Classical Heisenberg spins on the trillium lattice, with J₁, J₃ and J₄

The infinite trillium lattice has sites (2,1,−1), (0,0,0), (−1,2,1), (1,−1,2), repeated with periods (4,0,0), (0,4,0) and (0,0,4), with metric R² = x² + y² + z². Each site has a classical unit vector S in three dimensions, and H = Σ J Sᵢ·Sⱼ, counting each pair once, with couplings labelled by symmetry class.

class | R² | example | pairs per site
1 | 6 | (2,1,−1) to (0,0,0) | 3
3 | 16 | (0,0,0) to (4,0,0) | 3
4 | 22 | (0,0,0) to (−3,3,2) | 3

Bound the ground-state energy per site, E₀, for (J₁, J₃, J₄) = (8, −1, −1), (−6, 3, −1), (5, 2, 1) and (5, −3, 2).

Decimal bounds are rounded outwards (lower ones down, upper ones up). The field that saturates the spins is rounded up, and gaps come from the printed bounds.

The Luttinger–Tisza method relaxes |S| = 1 on every site to ⟨|S|²⟩ = 1 on average. The energy is then a quadratic form in Fourier modes, so E₀ ≥ min λ(k), where λ is the lowest eigenvalue of Λ = ½ Σ J e^(ik·r), summed over the separations r from one sublattice to another. Here k·r = ux + vy + wz, and the sublattices are those of (0,0,0), (1,−1,2), (2,1,−1) and (−1,2,1). The nonzero upper entries are
Λ₁₁ = Λ₂₂ = Λ₃₃ = Λ₄₄ = J₃(cos 4u + cos 4v + cos 4w)
Λ₁₂ = (1/2)J₁(e^(i(u−v+2w)) + e^(i(u−v−2w))) + (1/2)J₄(e^(i(−3u+3v+2w)) + e^(i(−3u+3v−2w)))
Λ₁₃ = (1/2)J₁(e^(i(2u+v−w)) + e^(i(−2u+v−w))) + (1/2)J₄(e^(i(2u−3v+3w)) + e^(i(−2u−3v+3w)))
Λ₁₄ = (1/2)J₁(e^(i(−u+2v+w)) + e^(i(−u−2v+w))) + (1/2)J₄(e^(i(3u+2v−3w)) + e^(i(3u−2v−3w)))
Λ₂₃ = (1/2)J₁(e^(i(u+2v+w)) + e^(i(u−2v+w))) + (1/2)J₄(e^(i(−3u+2v−3w)) + e^(i(−3u−2v−3w)))
Λ₂₄ = (1/2)J₁(e^(i(2u−v−w)) + e^(i(−2u−v−w))) + (1/2)J₄(e^(i(2u+3v+3w)) + e^(i(−2u+3v+3w)))
Λ₃₄ = (1/2)J₁(e^(i(u+v+2w)) + e^(i(u+v−2w))) + (1/2)J₄(e^(i(−3u−3v+2w)) + e^(i(−3u−3v−2w)))

Symmetric points of the zone, with some exact eigenvalues, are:
k₁ = (0°, 0°, 0°): 3J₃ − J₁ − J₄ (×3), 3J₁ + 3J₃ + 3J₄
k₂ = (45°, 0°, 0°)
k₃ = (45°, 45°, 0°): −J₁ − J₃ − J₄ (×2), J₁ − J₃ + J₄ (×2)
k₄ = (45°, 45°, 45°): −3J₃ (×4)

For (8, −1, −1), in terms of each class's mean C = ⟨Sᵢ·Sⱼ⟩, the energy per site is E = 24C₁ − 3C₃ − 3C₄ ≥ −30. A squared sum of the spins a, b, c, … of a cluster is never negative, and averaging it over the cluster's symmetry images constrains these means. Brackets give the classes of its pairs. Elaborate squares can do better than simple ones, but are listed only where they match the best bound from λ.
On the equilateral triangle a (−2,1,−1), b (0,0,0), c (−1,2,1) [all pairs in class 1], ⟨|a + b + c|²⟩ = 3 + 6C₁, so L₁ = 1 + 2C₁ ≥ 0.
On the 5-site cluster a (2,1,−1), b (0,0,0), c (4,0,0), d (1,3,2), e (2,1,3) [ab, ac, de in class 1; ad, bd, be, ce in a further class 2, with R² = 14; ae, bc in 3; cd in 4], L₂ = ⟨|b + d + e − a − c|²⟩ = 5 + 2C₁ − 4C₃ − 2C₄ ≥ 0.
On (0,0,0), (4,0,0), (2,−3,3) [ab in 3; ac, bc in 4], ⟨|a + b − 2c|²⟩ = 6 + 2C₃ − 8C₄, so L₃ = 3 + C₃ − 4C₄ ≥ 0. So E + 49/3 = (67/6)L₁ + (5/6)L₂ + (1/3)L₃ ≥ 0.
In floating point, λ = −10, −13.7279, −6, 3 at the symmetric points. The least found is −15.1155, at k = (16.7°, 16.7°, 0°). A grid of N steps along each reciprocal period misses at most B(2π/N)²/8, where B sums bounds on Λ's second derivatives in those phases. With B = 129/8, the grids N = 8, 64, 8192 (refined only where needed, in interval arithmetic) have the least λ = −15.0936, −15.1151, −15.1155, and so prove E₀ ≥ −16.4, −15.135, −15.1156, in 10 s. The eigenvector there would need |S|² = (0.42, 0.42, 1.58, 1.58) on the sublattices.
Coplanar spins at azimuth k·r + φ on the site at r (one φ for each sublattice), with k = (27.1°, 0°, 0°), φ = (0°, 90°, 180°, −90°), all at polar angle 90° (as whenever none is given), have C = (−0.49868, 0.56145, 0.46401) and E ≤ −15.0447. So −15.1156 ≤ E₀ ≤ −15.0447. Relative to the size of the upper bound, the gaps were 99% (bonds), 8.6% (squares) and 0.47% (Luttinger–Tisza). The lower bound used only ⟨|S|²⟩ = 1, so it holds for every mode. The uniform mode has eigenvalue 18, so at magnetization M, E ≥ −15.1156 + 33.1156M², and a field h ≥ 66.24, which adds −hM, saturates the spins.

For (−6, 3, −1), E = −18C₁ + 9C₃ − 3C₄ ≥ −30.
On the tetrahedron a (2,1,−1), b (0,0,0), c (4,0,0), d (1,−1,2) [ab, ac, bd in 1; ad, cd in 2; bc in 3], ⟨|b + c − a − d|²⟩ = 4 − 6C₁ + 2C₃, so L₄ = 2 − 3C₁ + C₃ ≥ 0.
On a (2,1,−1), b (0,0,0), c (4,0,0), d (1,−1,2), e (1,3,2) [ab, ac, bd in 1; ad, ae, be, cd in 2; bc, de in 3; ce in 4], L₅ = ⟨|a − b − c + d + e|²⟩ = 5 − 6C₁ + 4C₃ − 2C₄ ≥ 0. So E + 27/2 = 3L₄ + (3/2)L₅ ≥ 0.
Here λ = −12, −4.0711, −10, −9 at the symmetric points. The least found is −12, at k₁. With B = 159/8, the grids N = 8, 64, 8192 each have the least λ = −12, and so prove E₀ ≥ −13.6, −12.024, −12.0001, in 0.7 s.
Collinear spins with k = (0°, 0°, 0°), φ = (0°, 0°, 0°, 0°) have C = (1, 1, 1) and E = −12. So −12.0001 ≤ E₀ ≤ −12. The gaps were 150% (bonds), 13% (squares) and 0.00083% (Luttinger–Tisza, all from the grid and rounding).

For (5, 2, 1), E = 15C₁ + 6C₃ + 3C₄ ≥ −24.
On (2,1,−1), (0,0,0), (4,0,0) [ab, ac in 1; bc in 3], L₆ = ⟨|a + b + c|²⟩ = 3 + 4C₁ + 2C₃ ≥ 0.
On the sites of L₃, L₇ = ⟨|a + b + c|²⟩ = 3 + 2C₃ + 4C₄ ≥ 0. So E + 12 = 3L₁ + (9/4)L₆ + (3/4)L₇ ≥ 0.
Here λ = 0, −3.6569, −8, −6 at the symmetric points. The least found is −33/4, at k = (45°, 45°, 20.7°). With B = 63/4, the grids N = 8, 64, 8192 have the least λ = −8.2426, −8.2497, −33/4, and so prove E₀ ≥ −9.5, −8.269, −8.2501, in 1 s.
Coplanar spins with k = (45°, 45°, 20.7°), φ = (0°, 180°, 0°, 90°) have C = (−0.2500370, −0.6248889, −0.2500370) and E ≤ −8.2499. So −8.2501 ≤ E₀ ≤ −8.2499. The gaps were 191% (bonds), 45% (squares) and 0.0024% (Luttinger–Tisza, all from the grid and rounding).

For (5, −3, 2), E = 15C₁ − 9C₃ + 6C₄ ≥ −30.
On the tetrahedron a (2,1,−1), b (0,0,0), c (4,0,0), d (1,3,2) [ab, ac in 1; ad, bd in 2; bc in 3; cd in 4], L₈ = ⟨|a − b + 2c + d|²⟩ = 7 + 2C₁ − 4C₃ + 4C₄ ≥ 0. So E + 39/2 = 6L₁ + (3/2)L₈ + 3(1 − C₃) ≥ 0.
Here λ = −16, −7.2426, −4, 9 at the symmetric points. The least found is −16.0260, at k = (1.5°, 0°, 0°). With B = 183/8, the grids N = 8, 64, 8192 have the least λ = −16, −16.0260, −16.0260, and so prove E₀ ≥ −17.8, −16.054, −16.0261, in 0.7 s.
Coplanar spins with k = (1.5°, 0°, 0°), φ = (0°, −90°, 180°, 90°) have C = (−0.3154, 0.9982, −0.3852) and E ≤ −16.0260. So −16.0261 ≤ E₀ ≤ −16.0260. The gaps were 87% (bonds), 22% (squares) and 0.00062% (Luttinger–Tisza, all from the grid and rounding).